Order of two Bloch levels at k = (1/2, 1/2) in a centred rectangular lattice with plane group c2mm

A particle in the infinite continuum has H = −∇² + V, with

V = 0.3 C₁ − 0.1 C₂
C₁ = cos x cos y
C₂ = cos x cos 3y

The coordinates are the phases bᵢ·r of the conventional cell's reciprocal basis, so ∇² = ∂x² + 0.5∂y², with energies in units of ħ²b₁²/2m. Reciprocal vectors G = (h, j) have integer entries with h + j even, and |G|² = h² + 0.5j².

At Bloch vector k = (1/2, 1/2), sector A is even under (x, y) → (−x, −y). Sector B is odd under (−x, −y). Bound their lowest levels, E_A and E_B, and Δ = E_B − E_A.

Bounds are rounded outwards (lower ones down, upper ones up). Percentages and bounds on Δ come from the printed numbers.

Term by term V ≥ −(0.3×1 + 0.1×1) = −0.4, and subdividing the cell proves V ≥ v = −0.283.

Sector A has symmetrized waves of kinetic energy 0.375, 1.375, 2.375, …, of which ten are needed.

function | kinetic energy t | mean square
f₁ = cos(x/2 + y/2) | 0.375 | 1/2
f₂ = cos(x/2 − 3y/2) | 1.375 | 1/2
f₃ = cos(3x/2 − y/2) | 2.375 | 1/2
f₄ = cos(3x/2 + 3y/2) | 3.375 | 1/2
f₅ = cos(x/2 + 5y/2) | 3.375 | 1/2
f₆ = cos(3x/2 − 5y/2) | 5.375 | 1/2
f₇ = cos(x/2 − 7y/2) | 6.375 | 1/2
f₈ = cos(3x/2 + 7y/2) | 8.375 | 1/2
f₉ = cos(x/2 + 9y/2) | 10.375 | 1/2
f₁₀ = cos(3x/2 − 9y/2) | 12.375 | 1/2

C₁f₁ = (1/4) f₁ + (1/4) f₂ + (1/4) f₃ + (1/4) f₄
C₂f₁ = (1/4) f₅ + (1/4) f₆ + (1/4) f₇ + (1/4) f₈
Vf₁ = 0.075 f₁ + 0.075 f₂ + 0.075 f₃ + 0.075 f₄ − 0.025 f₅ − 0.025 f₆ − 0.025 f₇ − 0.025 f₈
C₁f₂ = (1/4) f₁ + (1/4) f₃ + (1/4) f₅ + (1/4) f₆
C₂f₂ = (1/4) f₂ + (1/4) f₄ + (1/4) f₉ + (1/4) f₁₀
Vf₂ = 0.075 f₁ − 0.025 f₂ + 0.075 f₃ − 0.025 f₄ + 0.075 f₅ + 0.075 f₆ − 0.025 f₉ − 0.025 f₁₀

So f₁ has energy θ = 0.375 + 0.075 = 0.45, and squared couplings (after normalization) w₂ = 0.075² = 0.005625, w₃ = 0.075² = 0.005625, w₄ = 0.075² = 0.005625, w₅ = 0.025² = 0.000625, w₆ = 0.025² = 0.000625, w₇ = 0.025² = 0.000625 and w₈ = 0.025² = 0.000625. Orthogonal to f₁ and f₂, H ≥ t + v ≥ 2.375 − 0.283 = 2.092. So E = 0.4379 is a lower bound if the Schur complement of H − E on f₁ and f₂ is nonnegative. Each other function lowers that by at most the product of its couplings over t + v − E, which leaves 1/2 × [[a, b], [b, c]], with
a = 0.0121 − 0.005625/1.6541 − 0.00625/2.6541 − 0.000625/4.6541 − 0.000625/5.6541 − 0.000625/7.6541 ≥ 0.00601
c = 0.9121 − 0.005625/1.6541 − 0.00625/2.6541 − 0.005625/4.6541 − 0.000625/9.6541 − 0.000625/11.6541 ≥ 0.90501
|b| = |0.075 − 0.005625/1.6541 + 0.00375/2.6541 + 0.001875/4.6541| ≤ 0.07342
As a > 0 and ac ≥ b², E_A ≥ 0.4379. From above, f₁ + u f₂ has energy (0.45 + 0.15 u + 1.35 u²)/(1 + u²), and u = −0.083 gives E_A ≤ 0.4438.

Sector B starts at t = 0.375, 1.375, 2.375, …, of which ten are needed.

function | t | mean square
g₁ = sin(x/2 + y/2) | 0.375 | 1/2
g₂ = sin(x/2 − 3y/2) | 1.375 | 1/2
g₃ = sin(3x/2 − y/2) | 2.375 | 1/2
g₄ = sin(3x/2 + 3y/2) | 3.375 | 1/2
g₅ = sin(x/2 + 5y/2) | 3.375 | 1/2
g₆ = sin(3x/2 − 5y/2) | 5.375 | 1/2
g₇ = sin(x/2 − 7y/2) | 6.375 | 1/2
g₈ = sin(3x/2 + 7y/2) | 8.375 | 1/2
g₉ = sin(x/2 + 9y/2) | 10.375 | 1/2
g₁₀ = sin(3x/2 − 9y/2) | 12.375 | 1/2

C₁g₁ = −(1/4) g₁ − (1/4) g₂ + (1/4) g₃ + (1/4) g₄
C₂g₁ = −(1/4) g₅ + (1/4) g₆ − (1/4) g₇ + (1/4) g₈
Vg₁ = −0.075 g₁ − 0.075 g₂ + 0.075 g₃ + 0.075 g₄ + 0.025 g₅ − 0.025 g₆ + 0.025 g₇ − 0.025 g₈
C₁g₂ = −(1/4) g₁ + (1/4) g₃ − (1/4) g₅ + (1/4) g₆
C₂g₂ = −(1/4) g₂ + (1/4) g₄ − (1/4) g₉ + (1/4) g₁₀
Vg₂ = −0.075 g₁ + 0.025 g₂ + 0.075 g₃ − 0.025 g₄ − 0.075 g₅ + 0.075 g₆ + 0.025 g₉ − 0.025 g₁₀

Here θ = 0.375 − 0.075 = 0.3, and w₂ = 0.075² = 0.005625, w₃ = 0.075² = 0.005625, w₄ = 0.075² = 0.005625, w₅ = 0.025² = 0.000625, w₆ = 0.025² = 0.000625, w₇ = 0.025² = 0.000625 and w₈ = 0.025² = 0.000625. Keeping g₁ and g₂, with E = 0.289 below 2.375 − 0.283:
a = 0.011 − 0.005625/1.803 − 0.00625/2.803 − 0.000625/4.803 − 0.000625/5.803 − 0.000625/7.803 ≥ 0.00533
c = 1.111 − 0.005625/1.803 − 0.00625/2.803 − 0.005625/4.803 − 0.000625/9.803 − 0.000625/11.803 ≥ 1.10436
|b| = |−0.075 − 0.005625/1.803 + 0.00375/2.803 + 0.001875/4.803| ≤ 0.0764
As a > 0 and ac ≥ b², E_B ≥ 0.289. From above, g₁ + u g₂ has energy (0.3 − 0.15 u + 1.4 u²)/(1 + u²), and u = 0.068 gives E_B ≤ 0.2950.

So far −0.1548 ≤ Δ ≤ −0.1429, which already puts B lower. Now let P project on a sector's n functions of least kinetic energy, listed above or not. Ritz's upper bound ignores the rest. Schur's lower bound keeps the couplings to them, but lowers V to −0.283 among them. Aronszajn's lowers W = V + 0.283 ≥ 0 to WP(PWP)⁻¹PW, and also bounds the second level, which Temple's inequality needs.

sector | n | Ritz (upper) | Schur | Aronszajn | Temple | (upper − best lower)/splitting | time
A | 1 | 0.450 | 0.435 | 0.435 | 0.420 | 10% | 4 ms
A | 3 | 0.4414 | 0.4384 | 0.4384 | 0.4314 | 2.0% | 4 ms
A | 8 | 0.438716 | 0.438637 | 0.438637 | 0.438052 | 0.053% | 4 ms
A | 18 | 0.43863980 | 0.43863973 | 0.43863973 | 0.43863874 | 4.7×10⁻⁵% | 4 ms
B | 1 | 0.300 | 0.287 | 0.288 | 0.276 | 8.1% | 4 ms
B | 3 | 0.2919 | 0.2895 | 0.2895 | 0.2850 | 1.6% | 3 ms
B | 8 | 0.289798 | 0.289712 | 0.289712 | 0.289197 | 0.058% | 4 ms
B | 18 | 0.28971540 | 0.28971534 | 0.28971534 | 0.28971470 | 4.0×10⁻⁵% | 5 ms

Hence −0.14892446 ≤ Δ ≤ −0.14892433, and B is lower. Among all the levels at this k (uncertified), E_A is band 2 and E_B is band 1.

First-order perturbation theory gives Δ = −0.15. Second order gives 0.45 − 0.005625/1 − 0.005625/2 − 0.00625/3 − 0.000625/5 − 0.000625/6 − 0.000625/8 ≈ 0.439172 for A, which is provably too high, by about 0.36% of |Δ|. For B it gives 0.3 − 0.005625/1 − 0.005625/2 − 0.00625/3 − 0.000625/5 − 0.000625/6 − 0.000625/8 ≈ 0.289172, which is provably too low, by about 0.36% of |Δ|.

Against E_B ≈ 0.28971535 (from a more precise calculation), at n = 8 the Ritz value, 0.28979713, is 0.00008178 too high and the Schur bound, 0.28971251, is 0.00000284 too low. The omitted part of the state has mean kinetic energy 8.4 and mean potential −0.01 (uncertified), where the bound assumes −0.283. Giving every omitted function the least of their kinetic energies, 7.375, makes the Schur bound 0.28969961, which multiplies its error by 5.5. Using the floor −0.4 instead makes the Schur bound 0.28971122, which multiplies its error by 1.5.